Is Seidl's plan optimal for three particles with a Lorentzian repulsion?

On a continuous line, the unit cells from x = 0 to 8 have constant densities ρ = A 0.3, B 0.6, C 0.9, D 0.5, E 0.3, F 0.2, G 0.1, H 0.1. Pairs at distance d repel with w = 6.25/(d² + 6.25). V is the least mean repulsion of any plan, a joint distribution of the 3 positions with density ρ.

Bounds on V are rounded outwards (lower ones down, upper ones up), and percentages come from the printed numbers. Numbers after “at least” are rounded down, and those after “within” up.

With ∫xρ = 8.9 and ∫x²ρ = 35.40, the mean d² of a pair is at most (35.40 − 79.21/3) ≈ 9.00, which would need a fixed centre of mass. As w is falling and convex in d², V ≥ 1.229.

The running totals of ρ are 0.3, 0.9, 1.8, 2.3, 2.6, 2.8, 2.9, 3. Seidl's plan puts particles where they reach t, t + 1 and t + 2, for t uniform in (0, 1), moving linearly through
t | positions | repulsion, at the unrounded positions
0 | 0, 2.11, 3.4 | 1.725
0.3 | 1, 2.44, 4 | 1.880
0.6 | 1.5, 2.78, 5 | 1.689
0.8 | 1.83, 3, 6 | 1.496
0.9 | 2, 3.2, 7 | 1.315
1 | 2.11, 3.4, 8 | 1.171
Integrating over t gives V ≤ 1.655659. The plan would be optimal if w were convex in d, but w is concave below d ≈ 1.44. The tangent at d = 2.5 stays under w down to 0, and using it on that stretch makes w convex and gives V ≥ 1.599037. The two differ because neighbours come within 1.17.

A plan on cell centres becomes a continuous one, with the same distances, when all particles slide together across their cells. This one gives V ≤ 1.693:
probability | cells | d | repulsion, rounded
0.3 | ACD | 2, 3, 1 | 0.610 + 0.410 + 0.862 = 1.882
0.3 | BCE | 1, 3, 2 | 0.862 + 0.410 + 0.610 = 1.882
0.1 | BCF | 1, 4, 3 | 0.862 + 0.281 + 0.410 = 1.553
0.1 | BDG | 2, 5, 3 | 0.610 + 0.200 + 0.410 = 1.220
0.1 | BDH | 2, 6, 4 | 0.610 + 0.148 + 0.281 = 1.039
0.1 | CCF | 0, 3, 3 | 1.000 + 0.410 + 0.410 = 1.820

For a lower bound, take any plan and round each coordinate up or down at random, independently and without bias, to a mesh of spacing h. That adds a variance of h²/6 on average, so if w″ ≤ κ the repulsion rises by at most κh²/6 for each pair, or κh²/2 in all. Here w″ peaks at d² = 6.25, and κ = 0.08 suffices. Whatever the plan, each cell's weight goes equally to its ends, giving node occupations m. So for any potential u on the nodes, the rounded plan costs at least the mesh bound, Σmu + min(repulsion − Σu), minimized over all their configurations. For h = 1, with an optimal u rounded:
x = 0, 1, 2, 3, 4, 5, 6, 7, 8: m = 0.15, 0.45, 0.75, 0.7, 0.4, 0.25, 0.15, 0.1, 0.05; u = 0.61, 0.991, 1.324, 1.324, 1.005, 0.61, 0.343, 0.133, 0
Rounded down, Σmu is 3.0765 and the minimum is −1.4386, with particles at 0, 2 and 4.

Finer meshes, with upper bounds from sliding plans across cells of side h (the best of which stands for V in gap/V), give
h | nodes | mesh bound | κh²/2, rounded up | V ≥ | V ≤ | gap/V | time
1 | 9 | 1.637 | 0.040 | 1.597 | 1.693 | 5.8% | 0.01 s
1/2 | 17 | 1.6486 | 0.0100 | 1.6386 | 1.6630 | 1.5% | 0.01 s
1/4 | 33 | 1.6523 | 0.0025 | 1.6498 | 1.6559 | 0.37% | 0.02 s
1/8 | 65 | 1.65312 | 0.00063 | 1.65249 | 1.65406 | 0.095% | 0.06 s
1/16 | 129 | 1.65330 | 0.00016 | 1.65314 | 1.65359 | 0.027% | 0.3 s
1/32 | 257 | 1.653385 | 0.000040 | 1.653345 | 1.653436 | 0.0055% | 2 s

In the finest mesh plan, particles can coincide, and the centre of mass has variance 0.46, against 0.51 in Seidl's. A particle's mean distance to its nearest neighbour, by its cell, is (uncertified)
cell | A | B | C | D | E | F | G | H
Seidl's plan | 1.78 | 1.29 | 1.34 | 1.34 | 1.89 | 2.61 | 3.40 | 4.20
mesh plan | 1.91 | 1.41 | 1.09 | 1.31 | 1.98 | 2.68 | 3.41 | 4.21

The best of these bounds are 1.653345 ≤ V ≤ 1.653436, so Seidl's plan is too high by at least 0.13%. Changing the range in w = s/(d² + s), and taking the better of the mesh h = 1/16 and the bounds from Seidl's plan:
s | V ≥ | V ≤ | Seidl's plan | which is
1 | 0.6192 | 0.6193 | 0.6193 | optimal, as the tangent at d = 1 leaves w unchanged at all its distances
2.25 | 1.03506 | 1.03547 | 1.03547 | within 0.040%, but not proved optimal
16 | 2.1631 | 2.1635 | 2.1894 | too high by at least 1.1%
56.25 | 2.6493 | 2.6495 | 2.6762 | too high by at least 1.0%